Finite-size gap criteria for a 4-state chain with a matrix-product ground state

On an infinite chain with the states |0⟩, |1⟩, |2⟩, |3⟩, Ω has amplitudes ⋯A(s₁)A(s₂)⋯, where
A(0) = [[0,2], [2,0]]
A(1) = [[2,0], [0,1]]
A(2) = [[1,0], [0,2]]
A(3) = [[0,2], [−2,0]]
In H = Σhᵢ, each h projects 2 adjacent sites on the kernel of their density matrix in Ω. Bound the bulk gap Δ.

All bounds are rounded outwards (lower ones down, upper ones up). The percentage width comes from the printed bounds, as does the percentage after “at least”, which is rounded down.

The entries of A(s₁)A(s₂) give the 2-site states that occur in Ω:
(1,1): 4|00⟩ − 4|03⟩ + 4|11⟩ + 2|12⟩ + 2|21⟩ + |22⟩ + 4|30⟩ − 4|33⟩
(1,2): 2|01⟩ + 4|02⟩ + 4|10⟩ + 4|13⟩ + 2|20⟩ + 2|23⟩ + 2|31⟩ + 4|32⟩
(2,1): 4|01⟩ + 2|02⟩ + 2|10⟩ − 2|13⟩ + 4|20⟩ − 4|23⟩ − 4|31⟩ − 2|32⟩
(2,2): 4|00⟩ + 4|03⟩ + |11⟩ + 2|12⟩ + 2|21⟩ + 4|22⟩ − 4|30⟩ − 4|33⟩
They span 4 of 16 dimensions. Products of length 1 span all 2×2 matrices and 2 sites have exactly 4 zero-energy states. So on any longer stretch those differ only by their end indices, and Ω is the infinite chain's only one. The range of h is the orthogonal complement, spanned by these orthogonal vectors (squared norms in brackets):
φ₁ = |00⟩ + |33⟩ (2); φ₂ = |03⟩ + |30⟩ (2); φ₃ = |12⟩ − |21⟩ (2); φ₄ = |00⟩ − 2|12⟩ − 2|21⟩ − |33⟩ (10); φ₅ = 2|00⟩ − 4|11⟩ + |12⟩ + |21⟩ − 4|22⟩ − 2|33⟩ (42); φ₆ = 3|03⟩ + 8|11⟩ − 8|22⟩ − 3|30⟩ (146)
φ₇ = |01⟩ − |20⟩ (2); φ₈ = |02⟩ − |10⟩ (2); φ₉ = |13⟩ − |32⟩ (2); φ₁₀ = |23⟩ − |31⟩ (2); φ₁₁ = 2|01⟩ − |02⟩ − |10⟩ − |13⟩ + 2|20⟩ + 2|23⟩ + 2|31⟩ − |32⟩ (20); φ₁₂ = |01⟩ − 2|02⟩ − 2|10⟩ + 2|13⟩ + |20⟩ − |23⟩ − |31⟩ + 2|32⟩ (20)

H² is H plus anticommutators, and only those of overlapping terms can be negative. Projectors obey {h₁,h₂} ≥ −c(h₁ + h₂), where c² is the largest eigenvalue x < 1 of h₁h₂. Its distinct blocks with such an x above 0:
On the 32 states connected to |000⟩ h₁ and h₂ have ranks 24 and 24; x = 0.152
On the 32 states connected to |001⟩ h₁ and h₂ have ranks 24 and 24; x = 4/25
So c ≤ 2/5: H² ≥ (1 − 2c)H gives Δ ≥ 1/5.

Finite-size criteria. Let εₘ be the least nonzero level of m consecutive terms. Here ε₄ ≥ 0.4901, so for weights wⱼ the translates of (Σwⱼhⱼ)² sum to at least ε₄(Σwⱼ)²H/4, by Cauchy–Schwarz. That sum counts the products of terms n apart with weight qₙ = Σwⱼwⱼ₊ₙ. Compared with q₁H², it lacks only products of commuting terms, which are ≥ 0, and h² = h bounds its excess.
Knabe's flat weights: w = (1, 1, 1, 1), q = (4, 3, 2, 1), so 3H² + H ≥ (4²/4)·0.4901H, and Δ ≥ 0.320.
Gosset and Mozgunov's j(m + 1 − j): w = (2, 3, 3, 2), q = (26, 21, 12, 4), so 21H² + 5H ≥ (10²/4)·0.4901H, and Δ ≥ 0.345.

The transfer map E(X) = ΣA(s)XA(s)ᵀ is [[5,8], [8,5]] on X₁₁,X₂₂ and 4 on X₁₂ (likewise transposed). From (x + 3)(x − 4)²(x − 13) = 0 its top eigenvalue is λ = 13, with left eigenvector L = diag(1, 1) and right R = diag(1, 1). The next in modulus is 4, so the correlation length is 0.848.

Upper bound. Superpose, with phases zˣ = e^(ikx), the states in which site x has B in place of A, where B(0) = 2e₁₁, B(1) = e₁₂, B(2) = 2e₁₂, B(3) = −2e₁₁ in matrix units eᵢⱼ. A term of H feels only the copies with B under it, and each φ with N ≠ 0 contributes:
φ | N = ⟨φ|BA + zAB⟩ | tr(N†LNR)/‖φ‖²
φ₁ | 8ze₂₁ | 32
φ₂ | −8ze₂₁ | 32
φ₃ | 3ze₁₂ | 9/2
φ₄ | −10ze₁₂ | 10
φ₅ | −11ze₁₂ | 121/42
φ₇ | −2ze₁₁ + 2ze₂₂ | 4
φ₈ | −4ze₁₁ + 4ze₂₂ | 16
φ₉ | −4ze₁₁ + 4ze₂₂ | 16
φ₁₀ | −2ze₁₁ + 2ze₂₂ | 4
φ₁₂ | −12ze₁₁ − 12ze₂₂ | 72/5
The sum 14257/105, over λ²tr(LR) = 338, is the energy per site: 0.4017 at k = 0. Copies 0,1,2,3 sites apart overlap by 1/2, 2/13, 8/169, 32/2197, and the Fourier sum of all overlaps is the squared norm per site, 17/18. So Δ ≤ 0.426. The single mode Σₓe^(ikx)(Oₓ − ⟨O⟩)Ω with O = |0⟩⟨1| and k = 0 gives 0.864. Optimizing B on 1, 2, 3, 4 sites (12, 48, 192, 768 parameters, 3 s) gives Δ ≤ 0.426, 0.418, 0.418, 0.418 at k = 0.

The lower bounds from each length follow. A semidefinite program also finds a γ for which H² − γH splits into positive m-term pieces and positive distant products, so Δ ≥ γ.
m | largest matrix | εₘ ≥ | Knabe | Gosset–Mozgunov | unknowns in the program | γ | seconds
2 | 32 | 3/5 | 1/5 | 1/5 | 42 | 0.267 | 0.02
3 | 128 | 0.5270 | 0.2905 | 0.315 | 930 | 0.398 | 0.9
4 | 512 | 0.4901 | 0.320 | 0.345 | – | not run | 0.3

So 0.398 ≤ Δ ≤ 0.418, a width of 4.8% of the upper bound. The level ε₄ exceeds Δ by at least 17%.

Multiplying A(2) by t and rebuilding h gives these brackets, from γ on 3 terms and B on 3 sites:
t | correlation length | Δ
1/3 | 1.40 | 0.184 to 0.195
1/2 | 1.23 | 0.240 to 0.248
1 | 0.848 | 0.398 to 0.418
2 | 1.29 | 0.231 to 0.239
3 | 1.47 | 0.191 to 0.193